Exact dimer ground states of a spin-(3/2, 3/2, 1, 1) chain with two dimers per cell

Each cell n ∈ ℤ has spins aₙ, bₙ, cₙ and dₙ of lengths 3/2, 3/2, 1 and 1 (ħ = 1), in that order. With Tₙ = aₙ + bₙ and Uₙ = cₙ + dₙ,

H = D + λV, D = Σₙ [0.5 Tₙ² + 0.5 Uₙ²], V = Σₙ [bₙ·Tₙ₊₁ + 2 cₙ·Tₙ₊₁ + bₙ·Uₙ].

Singlets on these dimers have energy 0. Bracket the range −λ₋ ≤ λ ≤ λ₊ in which no state is lower.

Bounds are rounded outwards (lower ones down, upper ones up), but values after ≈ are rounded to the nearest. Percentages come from the printed bounds.

If C is a spin, or a sum of spins, outside a dimer of total spin T, and has length at most ℓ, then −r T²/2 ≤ C·T ≤ ℓ T²/2, with r = 1 for ℓ = ½ and ℓ + 1 otherwise, the triplet being the worst case. H ≥ 0 as long as each dimer's term in D pays for its terms in λV.

For λ > 0, the terms of V, grouped by dimer, obey (bₙ₋₁ + cₙ₋₁)·Tₙ + cₙ₋₁·Tₙ ≥ −(7/2 + 2) Tₙ²/2 and bₙ·Uₙ ≥ −(5/2) Uₙ²/2, so λ₊ ≥ 2/11. H is also the sum of the translates of

0.5 T₂² + 0.5 U₁² + λ[b₁·T₂ + 2 c₁·T₂ + b₁·U₁],

which on b₁…b₂ first turns negative at |λ| = 0.2608 for total spin ½, 0.3710 for 3/2, 0.6129 for 5/2 and 0.8905 for 7/2 (and no sooner for any other), so λ₊ ≥ 0.26.

Any state with ⟨λV⟩ < 0 wins once |λ| > ⟨D⟩/|⟨V⟩|. Trial states that gained little or nothing are left out. As a product state that repeats every two cells, couple d₁ + a₂ (spin 5/2) with c₁ to total spin 3/2, pointing down, so that ⟨c₁·d₁⟩ = −7/5, ⟨c₁·a₂⟩ = −21/10, ⟨dᶻ₁⟩ = −21/25, ⟨aᶻ₂⟩ = −63/50 and ⟨cᶻ₁⟩ = 3/5; likewise d₂ + a₃ with c₂, pointing up; point b₁ up and b₂ down. Per cell this has ⟨D⟩ = 156/25 and ⟨V⟩ = −21/2, so λ₊ ≤ 104/175 ≈ 0.5943. The best state of a finite run, with singlets elsewhere, gives λ₊ ≤ 1/2 on c₁…b₂ (total spin 1) and 0.3835 on a₁…b₂ (1). Matrix-product states of bond dimension χ give λ₊ ≤ 1.5451/4.2677 ≤ 0.3621 (χ = 4), 1.0647/3.2328 ≤ 0.3294 (χ = 8), 0.8848/2.7814 ≤ 0.3182 (χ = 16) and 0.8875/2.8000 ≤ 0.317 (χ = 32). Sharing each term among its copies in a cluster, equally or optimally, gives these lower bounds on λ₊:

best cluster tried of each length | equal shares | optimized | short of 0.317 by | time
b₁…b₂ | 0.260 | 0.260 | 18% | 0.06 s
a₁…b₂ | 0.2279 | 0.268 | 15% | 0.3 s
a₁…c₂ | 0.2279 | 0.268 | 15% | 2 s

So 0.268 ≤ λ₊ ≤ 0.317. The lower bound comes from the row a₁…b₂, and the upper from the state with χ = 32, by separate certificates that are not printed.

For λ < 0, the terms of −V, grouped by dimer, obey −(bₙ₋₁ + cₙ₋₁)·Tₙ − cₙ₋₁·Tₙ ≥ −(5/2 + 1) Tₙ²/2 and −bₙ·Uₙ ≥ −(3/2) Uₙ²/2, so λ₋ ≥ 2/7. H is also the sum of the translates of

0.5 T₂² + 0.5 U₁² + λ[b₁·T₂ + 2 c₁·T₂ + b₁·U₁],

which on b₁…b₂ first turns negative at |λ| = 0.3779 for total spin 5/2, 0.4508 for 7/2, 0.5230 for 9/2 and 0.6000 for 11/2 (and no sooner for any other), so λ₋ ≥ 0.377.

As a product state that repeats every cell, couple c₁ + a₂ (spin 5/2) with d₁ to total spin 3/2, pointing up, so that ⟨c₁·d₁⟩ = −7/5, ⟨d₁·a₂⟩ = −21/10, ⟨cᶻ₁⟩ = 21/25, ⟨aᶻ₂⟩ = 63/50 and ⟨dᶻ₁⟩ = −3/5; point b₁ up. Per cell this has ⟨D⟩ = 156/25 and ⟨V⟩ = 501/50, so λ₋ ≤ 104/167 ≈ 0.6228. Finite runs give λ₋ ≤ 0.4866 on a₁…b₂ (total spin 1). Matrix-product states give λ₋ ≤ 1.2621/2.8817 ≤ 0.438 (χ = 8), 0.8344/2.0012 ≤ 0.417 (χ = 16) and 0.8072/1.9430 ≤ 0.4155 (χ = 32). Optimally weighted clusters of up to 7 spins add nothing visible to 0.377. So 0.377 ≤ λ₋ ≤ 0.4155. The upper bound comes from the state with χ = 32, by a separate certificate that is not printed.